Exact dimer ground states of a spin-(½, ½, 1, 1) chain with two dimers per cell

Each cell n ∈ ℤ has spins aₙ, bₙ, cₙ and dₙ of lengths ½, ½, 1 and 1 (ħ = 1), in that order. With Tₙ = aₙ + bₙ and Uₙ = cₙ + dₙ,

H = D + λV, D = Σₙ [0.5 Tₙ² + 0.5 Uₙ²], V = Σₙ [bₙ₊₁·Tₙ + 2 aₙ₊₁·Uₙ].

Singlets on these dimers have energy 0. Bracket the range −λ₋ ≤ λ ≤ λ₊ in which no state is lower.

Bounds are rounded outwards (lower ones down, upper ones up). Percentages come from the printed bounds.

If C is a spin, or a sum of spins, outside a dimer of total spin T, and has length at most ℓ, then −r T²/2 ≤ C·T ≤ ℓ T²/2, with r = 1 for ℓ = ½ and ℓ + 1 otherwise, the triplet being the worst case. H ≥ 0 as long as each dimer's term in D pays for its terms in λV.

For λ > 0, the terms of V, grouped by dimer, obey bₙ₊₁·Tₙ ≥ −Tₙ²/2 and 2 aₙ₊₁·Uₙ ≥ −2 Uₙ²/2, so λ₊ ≥ 1/2. H is also the sum of the translates of

0.3 T₁² + 0.2 T₂² + 0.5 U₁² + λ[b₂·T₁ + 2 a₂·U₁],

which on a₁…b₂ first turns negative at |λ| = 0.6178 for total spin 0, 0.6232 for 1, 0.9780 for 2 and 1.5335 for 3 (and no sooner for any other), so λ₊ ≥ 0.617.

Any state with ⟨λV⟩ < 0 wins once |λ| > ⟨D⟩/|⟨V⟩|. Trial states that gained little or nothing are left out. As a product state that repeats every cell, couple a₁ with b₂ to a singlet, so that ⟨a₁·b₂⟩ = −3/4; couple c₁ with d₁ to a singlet, so that ⟨c₁·d₁⟩ = −2. Per cell this has ⟨D⟩ = 3/4 and ⟨V⟩ = −3/4, so λ₊ ≤ 1. The best state of a finite run, with singlets elsewhere, gives λ₊ ≤ 0.7808 on c₁…b₂ (total spin 1) and 0.7088 on c₁…b₃ (0). Matrix-product states of bond dimension χ give λ₊ ≤ 1.5781/2.2886 ≤ 0.6896 (χ = 8) and 1.5767/2.2931 ≤ 0.6876 (χ = 16). The shares printed above for a₁…b₂ are rounded, so its optimized bound below is higher. Sharing each term among its copies in a cluster, equally or optimally, gives these lower bounds on λ₊:

best cluster tried of each length | equal shares | optimized | short of 0.6876 by | time
a₁…b₂ | 0.603 | 0.619 | 10% | 0.04 s
a₁…c₂ | 0.603 | 0.619 | 10% | 0.07 s
c₁…b₃ | 0.618 | 0.629 | 8.5% | 0.2 s
b₁…b₃ | 0.618 | 0.629 | 8.5% | 0.5 s
a₁…b₃ | 0.619 | 0.658 | 4.3% | 3 s

So 0.658 ≤ λ₊ ≤ 0.6876. The lower bound comes from the row a₁…b₃, and the upper from the state with χ = 16, by separate certificates that are not printed.

For λ < 0, the terms of −V, grouped by dimer, obey −bₙ₊₁·Tₙ ≥ −(1/2) Tₙ²/2 and −2 aₙ₊₁·Uₙ ≥ −Uₙ²/2, so λ₋ ≥ 1. H is also the sum of the translates of

0.28 T₁² + 0.22 T₂² + 0.5 U₁² + λ[b₂·T₁ + 2 a₂·U₁],

which on a₁…b₂ first turns negative at |λ| = 1.1323 for total spin 0, 1.1346 for 1, 1.2233 for 2 and 1.3333 for 3 (and no sooner for any other), so λ₋ ≥ 1.132.

As a product state that repeats every cell, point a₁, b₁, c₁, d₁ up. Per cell this has ⟨D⟩ = 4 and ⟨V⟩ = 5/2, so λ₋ ≤ 8/5. Finite runs give λ₋ ≤ 1.2808 on c₁…b₂ (total spin 1) and 1.2181 on c₁…b₃ (0). Matrix-product states give λ₋ ≤ 1.3670/1.1345 ≤ 1.205 (χ = 4), 1.2990/1.0949 ≤ 1.1865 (χ = 8), 1.3003/1.1014 ≤ 1.1806 (χ = 16) and 1.3040/1.1075 ≤ 1.1775 (χ = 32). The shares printed above for a₁…b₂ are rounded, so its optimized bound below is higher. Clusters give these lower bounds on λ₋:

best cluster tried of each length | equal shares | optimized | short of 1.1775 by | time
a₁…b₂ | 1.103 | 1.133 | 3.8% | 0.04 s
a₁…c₂ | 1.103 | 1.133 | 3.8% | 0.06 s
c₁…b₃ | 1.110 | 1.145 | 2.8% | 0.2 s
b₁…b₃ | 1.110 | 1.145 | 2.8% | 0.8 s
a₁…b₃ | 1.124 | 1.157 | 1.7% | 5 s

So 1.157 ≤ λ₋ ≤ 1.1775. The lower bound comes from the row a₁…b₃, and the upper from the state with χ = 32, by separate certificates that are not printed.